Ground-state phase diagram of the Ising model on the Cairo pentagonal lattice

The infinite Cairo pentagonal lattice has sites (0,0), (4,4) of type A and (1,−3), (−3,−1), (3,1), (−1,3) of type B, repeated with periods (8,0) and (0,8), with metric R² = x² + y². Each site has a spin σ = ±1, and H = Σ J σᵢσⱼ, counting each pair once, with couplings labelled by symmetry class.

class | R² | example | pairs per site
1 | 8 | (5,−1) to (3,1), B–B | 1/3
2 | 10 | (0,0) to (3,1), A–B | 4/3
4 | 26 | (0,0) to (1,5), A–B | 4/3
5 | 32 | (0,0) to (4,4), A–A | 2/3

Bound the ground-state energy per site, E₀, for all real J₁, J₂, J₄ and J₅.

With spatial averages C = ⟨σᵢσⱼ⟩, the energy per site is E = (1/3)J₁C₁ + (4/3)J₂C₂ + (4/3)J₄C₄ + (2/3)J₅C₅. An inequality that holds in every state of a small cluster can be averaged over all the cluster's symmetry images. That makes it a linear constraint on these moments in any configuration, periodic or not. Below, a, b, c, … are the values on a cluster's sites, in order, and brackets give the classes of their pairs.

On the triangle a (5,−1), b (0,0), c (3,1) [ac in class 1; bc in 2; ab in 4], ⟨(a+b−c)²⟩ = 3 − 2C₁ − 2C₂ + 2C₄ ≥ 1, as the sum is odd, so L₁ = 1 − C₁ − C₂ + C₄ ≥ 0.
On the sites of L₁, (b+c−a)² ≥ 1 gives L₂ = 1 − C₁ + C₂ − C₄ ≥ 0.
On the triangle a (0,0), b (3,1), c (4,4) [ab, bc in 2; ac in 5], (a−b+c)² ≥ 1 gives L₃ = 1 − 2C₂ + C₅ ≥ 0.
On (4,−4), (0,0), (3,1) [bc in 2; ac in 4; ab in 5], (a−b+c)² ≥ 1 gives L₄ = 1 − C₂ + C₄ − C₅ ≥ 0.
On (5,−1), (0,0), (4,4) [ab, ac in 4; bc in 5], (b+c−a)² ≥ 1 gives L₅ = 1 − 2C₄ + C₅ ≥ 0.
On the sites of L₅, (a+b+c)² ≥ 1 gives L₆ = 1 + 2C₄ + C₅ ≥ 0.
On the sites of L₄, (b+c−a)² ≥ 1 gives L₇ = 1 + C₂ − C₄ − C₅ ≥ 0.
On the sites of L₃, (a+b+c)² ≥ 1 gives L₈ = 1 + 2C₂ + C₅ ≥ 0.
On the sites of L₁, (a−b+c)² ≥ 1 gives L₉ = 1 + C₁ − C₂ − C₄ ≥ 0.
On the sites of L₁, (a+b+c)² ≥ 1 gives L₁₀ = 1 + C₁ + C₂ + C₄ ≥ 0.

These enclose a polytope with 9 vertices. As E is linear, its least value at a vertex bounds E₀ from below.

vertex | k with Lₖ = 0 | C₁ | C₂ | C₄ | C₅ | E
I | 1, 2, 3, 4, 5, 7, 9 | 1 | 1 | 1 | 1 | (J₁ + 4J₂ + 4J₄ + 2J₅)/3
II | 1, 2, 3, 5, 6, 8 | 1 | 0 | 0 | −1 | (J₁ − 2J₅)/3
III | 1, 2, 4, 6, 7, 8, 10 | 1 | −1 | −1 | 1 | (J₁ − 4J₂ − 4J₄ + 2J₅)/3
IV | 4, 7, 9, 10 | −1 | 0 | 0 | 1 | (2J₅ − J₁)/3
V | 3, 5, 6, 8, 9, 10 | −1 | 0 | 0 | −1 | (−J₁ − 2J₅)/3
VI | 1, 3, 4, 6 | 0 | 1/2 | −1/2 | 0 | (2J₂ − 2J₄)/3
VII | 2, 5, 7, 8 | 0 | −1/2 | 1/2 | 0 | (2J₄ − 2J₂)/3
VIII | 3, 4, 6, 9, 10 | −1 | 1/2 | −1/2 | 0 | (2J₂ − J₁ − 2J₄)/3
IX | 5, 7, 8, 9, 10 | −1 | −1/2 | 1/2 | 0 | (2J₄ − J₁ − 2J₂)/3

Periodic structures realize these:
I: σ = +1 everywhere.
II: σ = +1 only where x ≡ 0 mod 8 (6-site cell).
III: σ = +1 on type A and σ = −1 on type B.
IV: σ = −1 only where x ≡ 3 mod 4 (6-site cell).
V: σ = −1 only where x ≡ 3, 4, 7 mod 8 (6-site cell).
VI: σ = −1 only where x − y ≡ 0, 2, 14 mod 16 (12-site cell).
VII: σ = +1 only where x − y ≡ 0, 6, 10 mod 16 (12-site cell).
VIII: σ = −1 only at (1,−3), (0,0), (−5,1), (3,1), (−1,3), (−4,4), with periods (8,8), (8,−8) (12-site cell).
IX: σ = −1 only where 3x − y ≡ 0, 2, 14 mod 16 (12-site cell).

As all 9 are realized, the bound is always exact. A realized vertex is a ground state wherever no adjacent vertex (in brackets) is lower, for example:
VII: J₁ + 6J₂ + 2J₄ + 2J₅ ≥ 0 (I), J₁ + 2J₂ ≥ 2J₄ + 2J₅ (II), J₁ + 2J₅ ≥ 2J₂ + 6J₄ (III), J₁ ≤ 0 (IX).
VIII: J₁ + J₂ + 3J₄ + J₅ ≥ 0 (I), J₁ + J₅ ≥ 3J₂ + J₄ (III), J₄ + J₅ ≥ J₂ (IV), J₄ ≥ J₂ + J₅ (V), J₁ ≥ 0 (VI).
IX: J₁ + 3J₂ + J₄ + J₅ ≥ 0 (I), J₁ + J₅ ≥ J₂ + 3J₄ (III), J₂ + J₅ ≥ J₄ (IV), J₂ ≥ J₄ + J₅ (V), J₁ ≥ 0 (VII).

The last table starts from the box in which each moment has its own range, and admits the Lₖ by cluster size. It counts the region's vertices and those that a structure realizes. The searches whose results were kept took 0.5 s.

inequalities | vertices | realized | relative volume
none | 16 | 2 | 9.60
up to 3 sites | 9 | 9 | 1.00